Sturmian bounds for H₁₅¹⁴⁺ as a centred cube with a larger concentric octahedron

Nucleus 1 (charge 1) is at the origin; nuclei 2–9 (charge 1) are 1.2 from the origin along (±1,±1,±1); nuclei 10–15 (charge 1) are 1.8 from the origin along ±x, ±y and ±z. They are held fixed. An electron in ℝ³, at distances r₁, …, r₁₅ from them, has H = −½Δ − 1/r₁ − … − 1/r₁₅ in atomic units. We enclose its ground energy E.

Certified bounds are rounded outwards (lower ones down, upper ones up), and the ratios Mv/v up for E's lower bound and down for its upper one. Gaps and percentages of −E come from the printed bounds.

The point group Oh makes the sites within {2–9} and {10–15} equivalent. The table gives the distances Rᵢⱼ, the potential of the other charges Zⱼ, and ⟨H⟩ (rounded up) in each nucleus's own 1s orbital. Distances, overlaps and matrices are shown rounded, but used unrounded.
site | to 1 | to 2–9 | to 10–15 | Σ Zⱼ/Rᵢⱼ | 1s energy
1 | – | 1.2 (×8) | 1.8 (×6) | 10.0 | −8.91
2 | 1.2 | 1.39 (×3), 1.96 (×3), 2.4 | 1.48 (×3), 2.68 (×3) | 8.10 | −7.72
10 | 1.8 | 1.48 (×4), 2.68 (×4) | 2.55 (×4), 3.6 | 6.60 | −6.65
Site 1 gives E ≤ −8.91, and merging all 15 units of charge gives E ≥ −112.5.

In the inner product of −½Δ + k²/2, k/rᵢ = Σₙ Pᵢₙ/n, where Pᵢₙ projects on the n² Sturmians of shell n about site i (hydrogen orbitals, all with exponent k). So H ≥ −k²/2 exactly when K = Σ ZᵢPᵢₙ/n is at most k (Birman–Schwinger). Past shell N, replacing 1/n by 1/(N+1) raises K and gives a lower bound on E, while replacing it by 0 gives an upper bound. As Σₙ Pᵢₙ = 1, either leaves a finite matrix.

For N = 1, K ≤ 7.5 + ½Σ ZᵢPᵢ₁, and that sum's nonzero eigenvalues are those of Mᵢⱼ = S(Rᵢⱼ)Zⱼ, with the overlap S(R) = (1+kR)e^(−kR). For a positive v, the top one lies between the least and greatest (Mv)ᵢ/vᵢ (Collatz–Wielandt). At k = 8.1, S(1.2) = 0.00064 and the rest are under 0.0005. With v = 1 the greatest ratio is 1.006. So K ≤ 7.5 + 1.006/2 ≤ 8.1, and E ≥ −32.805.
For the upper bound, K ≥ Σ ZᵢPᵢ₁. At k = 2.3, S(1.2) = 0.238, S(1.39) = 0.173, S(1.48) = 0.147, S(1.8) = 0.082, S(1.96) = 0.061, S(2.4) = 0.026, S(2.55) = 0.020, S(2.68) = 0.015 and S(3.6) = 0.0024. Here are M, with its columns summed over equivalent sites, and a v:
M | 1 | 2–9 | 10–15 | v | Mv/v
1 | 1 | 1.904 | 0.491 | 3 | 2.432
2 | 0.238 | 1.727 | 0.486 | 2 | 2.326
10 | 0.082 | 0.648 | 1.081 | 1 | 2.621
So K reaches 2.326 ≥ 2.3, and E ≤ −2.645.

More shells, with k tuned, give these bounds in interval arithmetic. Only functions invariant under Oh are needed, as the ground state is positive.
N | functions | tail 15/(N+1) | lower | upper | gap/(−E) | time
1 | 3 | 15/2 | −32.1 | −2.7 | 292% | 40 ms
2 | 8 | 5 | −16.3 | −4.7 | 115% | 40 ms
3 | 15 | 15/4 | −11.5 | −6.6 | 49% | 40 ms
4 | 25 | 3 | −10.4 | −8.2 | 22% | 30 ms
6 | 59 | 15/7 | −10.10 | −9.85 | 2.5% | 40 ms
8 | 114 | 5/3 | −10.080 | −10.056 | 0.24% | 30 ms
12 | 306 | 15/13 | −10.0736 | −10.0664 | 0.071% | 90 ms
16 | 643 | 15/17 | −10.0722 | −10.0694 | 0.028% | 0.5 s
20 | 1164 | 5/7 | −10.0718 | −10.0703 | 0.015% | 1.7 s
From N = 12 to 20 the gap falls like N^−3.1. The upper bound passes site 1's −8.91 by N = 6. An uncertified Ritz calculation in 450 Gaussians gives −10.0702, a weaker upper bound.

A cut only misprices the weight beyond it. Here, uncertified, are the N = 20 trial state's weights ⟨Pᵢₙ⟩ in percent, the Gaussians' ⟨1/rᵢ⟩ = −∂E/∂Zᵢ, and the same derivative of the N = 2 lower bound.
site | n=1 | 2 | 3 | 4 | 5 | 6 | 7 | n>7 | ⟨1/rᵢ⟩ | at N=2
1 | 32.0 | 41.5 | 21.4 | 4.6 | 0.2 | <0.1 | 0.2 | 0.1 | 1.55 | 3.33
2 | 3.5 | 13.4 | 28.7 | 32.6 | 17.2 | 3.7 | 0.3 | 0.6 | 0.815 | 2.10
10 | 0.3 | 2.1 | 9.4 | 23.2 | 31.4 | 22.7 | 8.5 | 2.4 | 0.555 | 1.85
So ⟨−½Δ⟩ ≈ −10.07 + 1.55 + 8×0.815 + 6×0.555 ≈ 1.3. Cutting only some sites from 16 shells to 2 drops the lower bound from −10.08 to −12.41 for {10–15} (23% of −E), −11.62 for {2–9} (15%) and −10.09 for {1} (0.099%).

Taking one nucleus away, with the others fixed, releases its repulsion less the rise in E:
removed | N | new E | repulsion lost | net energy released
1 | 16 | [−8.7112, −8.7088] | 10 | [8.6370, 8.6409]
2 | 10 | [−9.322, −9.310] | [8.0951, 8.0952] | [7.333, 7.347]
10 | 11 | [−9.5363, −9.5277] | [6.6035, 6.6036] | [6.059, 6.070]
Losing nucleus 1 provably releases most among these.